Matching powers in a factorization for a sextic potential in three dimensions

(a) A particle in three dimensions has H = −∇² + V with V = 4r⁶ − 2r⁵ + 9r⁴/4 − r³/2 − 35r²/4 + 2r (ħ²/2m = 1). E₀ is its lowest energy. Choose the factorization so as to cancel as much of V as possible. Does it give E₀ exactly?
(b) As in (a), with V = 4r⁶ − 4r⁵ + 3r⁴ − r³ − 35r²/4 + 4r.
(c) As in (a), with V = 4r⁶ − 6r⁵ + 17r⁴/4 − 3r³/2 − 35r²/4 + 6r.

Bounds are rounded outwards (lower ones down, upper ones up). Gaps and percentages come from the rounded numbers as printed.

(a) The ground state has no node, so work among radial states. Here ∇²ψ = ψ″ + 2ψ′/r, with weight r².

For real W(r), integrating ‖ψ′ + Wψ‖² by parts gives H = A†A + U, with A = d/dr + W and U = V + div W − W², where div W = W′ + 2W/r (it is enough to treat ψ that vanish near r = 0). As A†A ≥ 0, E₀ ≥ inf U, and a number lies under U if the difference can be written with no negative term. Take W = ar³ + br² + kr, and cancel the coefficients in U of
  r⁶: 4 − a² = 0, take a = 2
  r⁵: −2ab − 2 = −4b − 2 = 0, so b = −1/2
  r⁴: −2ak − b² + 9/4 = 2 − 4k = 0, so k = 1/2

With W = 2r³ − r²/2 + r/2,
  div W = 10r² − 2r + 3/2 and W² = 4r⁶ − 2r⁵ + 9r⁴/4 − r³/2 + r²/4
  U = r² + 3/2
  U − 3/2 = r² ≥ 0
so E₀ ≥ 3/2 = 1.5, though not with equality, as U isn't constant.

It pays to cancel less. For W = 9r³/5 + 7/20,
  div W = 9r² + 7/(10r) and W² = 81r⁶/25 + 63r³/50 + 49/400
  U = 19r⁶/25 − 2r⁵ + 9r⁴/4 − 44r³/25 + r²/4 + 2r − 49/400 + 7/(10r)
  r(U − 823/400) = 19r⁷/25 − 2r⁶ + 9r⁵/4 − 44r⁴/25 + r³/4 + 2r² − 109r/50 + 7/10 = (r − 1)²[(19/25)r³(r − 6/19)² + (r − 1)²(33r/76 + 289/475) + r/380 + 87/950] + r⁵/50 ≥ 0
so E₀ ≥ 823/400 > 2.05.

Upper bound. The mean energy of any trial state is at least E₀. The state ψ = e^(−a²r²/2) has ⟨rⁿ⁺²⟩/⟨rⁿ⟩ = (n + 3)/(2a²) and ⟨r⟩ = 2/(√π·a), and kinetic energy 3a²/2. So ⟨H⟩ = 3a²/2 + 105/(2a⁶) − 24/(√π·a⁵) + 135/(16a⁴) − 2/(√π·a³) − 105/(8a²) + 4/(√π·a), which has a minimum near a = 1.60, and a = 3/2 gives E₀ ≤ 27/8 + 1120/243 − 256/(81√π) + 5/3 − 16/(27√π) − 35/6 + 8/(3√π) < 3.21.

So 2.05 ≤ E₀ ≤ 3.21, a gap of 21% of the zero-point energy (5.45). Numerically (uncertified) E₀ ≈ 2.216. On the same scale the lower bounds 1.50 and 2.05 miss it by 13% and 3.0%, and the upper by 18%.

(b) Take W = ar³ + br² + kr, and cancel the coefficients in U of
  r⁶: 4 − a² = 0, take a = 2
  r⁵: −2ab − 4 = −4b − 4 = 0, so b = −1
  r⁴: −2ak − b² + 3 = 2 − 4k = 0, so k = 1/2

With W = 2r³ − r² + r/2,
  div W = 10r² − 4r + 3/2 and W² = 4r⁶ − 4r⁵ + 3r⁴ − r³ + r²/4
  U = r² + 3/2
  U − 3/2 = r² ≥ 0
so E₀ ≥ 3/2 = 1.5, though not with equality, as U isn't constant.

It pays to cancel less. For W = 3r³/2 + 1/6,
  div W = 15r²/2 + 1/(3r) and W² = 9r⁶/4 + r³/2 + 1/36
  U = 7r⁶/4 − 4r⁵ + 3r⁴ − 3r³/2 − 5r²/4 + 4r − 1/36 + 1/(3r)
  r(U − 25/12) = 7r⁷/4 − 4r⁶ + 3r⁵ − 3r⁴/2 − 5r³/4 + 4r² − 19r/9 + 1/3 = (r − 1/3)²[r(r − 5/4)²(7r²/4 + 37r/24 + 391/192) + (3643/1728)(r − 7/6)² + 73r/27648 + 2357/62208] + 29r/1458 + 5/486 ≥ 0
so E₀ ≥ 25/12 > 2.08.

Upper bound. The state ψ = e^(−a²r²/2) has ⟨rⁿ⁺²⟩/⟨rⁿ⟩ = (n + 3)/(2a²) and ⟨r⟩ = 2/(√π·a), and kinetic energy 3a²/2. So ⟨H⟩ = 3a²/2 + 105/(2a⁶) − 48/(√π·a⁵) + 45/(4a⁴) − 4/(√π·a³) − 105/(8a²) + 8/(√π·a), which has a minimum near a = 1.52, and a = 3/2 gives E₀ ≤ 27/8 + 1120/243 − 512/(81√π) + 20/9 − 32/(27√π) − 35/6 + 16/(3√π) < 3.15.

So 2.08 ≤ E₀ ≤ 3.15, a gap of 21% of the zero-point energy (5.08). Numerically (uncertified) E₀ ≈ 2.323. On the same scale the lower bounds 1.50 and 2.08 miss it by 16% and 4.8%, and the upper by 16%.

(c) Take W = ar³ + br² + kr, and cancel the coefficients in U of
  r⁶: 4 − a² = 0, take a = 2
  r⁵: −2ab − 6 = −4b − 6 = 0, so b = −3/2
  r⁴: −2ak − b² + 17/4 = 2 − 4k = 0, so k = 1/2

With W = 2r³ − 3r²/2 + r/2,
  div W = 10r² − 6r + 3/2 and W² = 4r⁶ − 6r⁵ + 17r⁴/4 − 3r³/2 + r²/4
  U = r² + 3/2
  U − 3/2 = r² ≥ 0
so E₀ ≥ 3/2 = 1.5, though not with equality, as U isn't constant.

It pays to cancel less. For W = 8r³/5 − 3r²/5 + 1/(5r),
  div W = 8r² − 12r/5 + 1/(5r²) and W² = 64r⁶/25 − 48r⁵/25 + 9r⁴/25 + 16r²/25 − 6r/25 + 1/(25r²)
  U = 36r⁶/25 − 102r⁵/25 + 389r⁴/100 − 3r³/2 − 139r²/100 + 96r/25 + 4/(25r²)
  r²(U − 17/8) = 36r⁸/25 − 102r⁷/25 + 389r⁶/100 − 3r⁵/2 − 139r⁴/100 + 96r³/25 − 17r²/8 + 4/25 = r(r − 1/2)²[r(r − 5/4)²(36r²/25 + 24r/25 + 26/25) + (23/20)(r − 255/184)² + 8283/147200] + (849/1600)(r − 151/283)² + 809/90560 ≥ 0
so E₀ ≥ 17/8 > 2.12.

Upper bound. The state ψ = e^(−a²r²/2) has ⟨rⁿ⁺²⟩/⟨rⁿ⟩ = (n + 3)/(2a²) and ⟨r⟩ = 2/(√π·a), and kinetic energy 3a²/2. So ⟨H⟩ = 3a²/2 + 105/(2a⁶) − 72/(√π·a⁵) + 255/(16a⁴) − 6/(√π·a³) − 105/(8a²) + 12/(√π·a), which has a minimum near a = 1.44, and a = 3/2 gives E₀ ≤ 27/8 + 1120/243 − 256/(27√π) + 85/27 − 16/(9√π) − 35/6 + 8/√π < 3.47.

So 2.12 ≤ E₀ ≤ 3.47, a gap of 28% of the zero-point energy (4.82). Numerically (uncertified) E₀ ≈ 2.469. On the same scale the lower bounds 1.50 and 2.12 miss it by 20% and 7.2%, and the upper by 21%.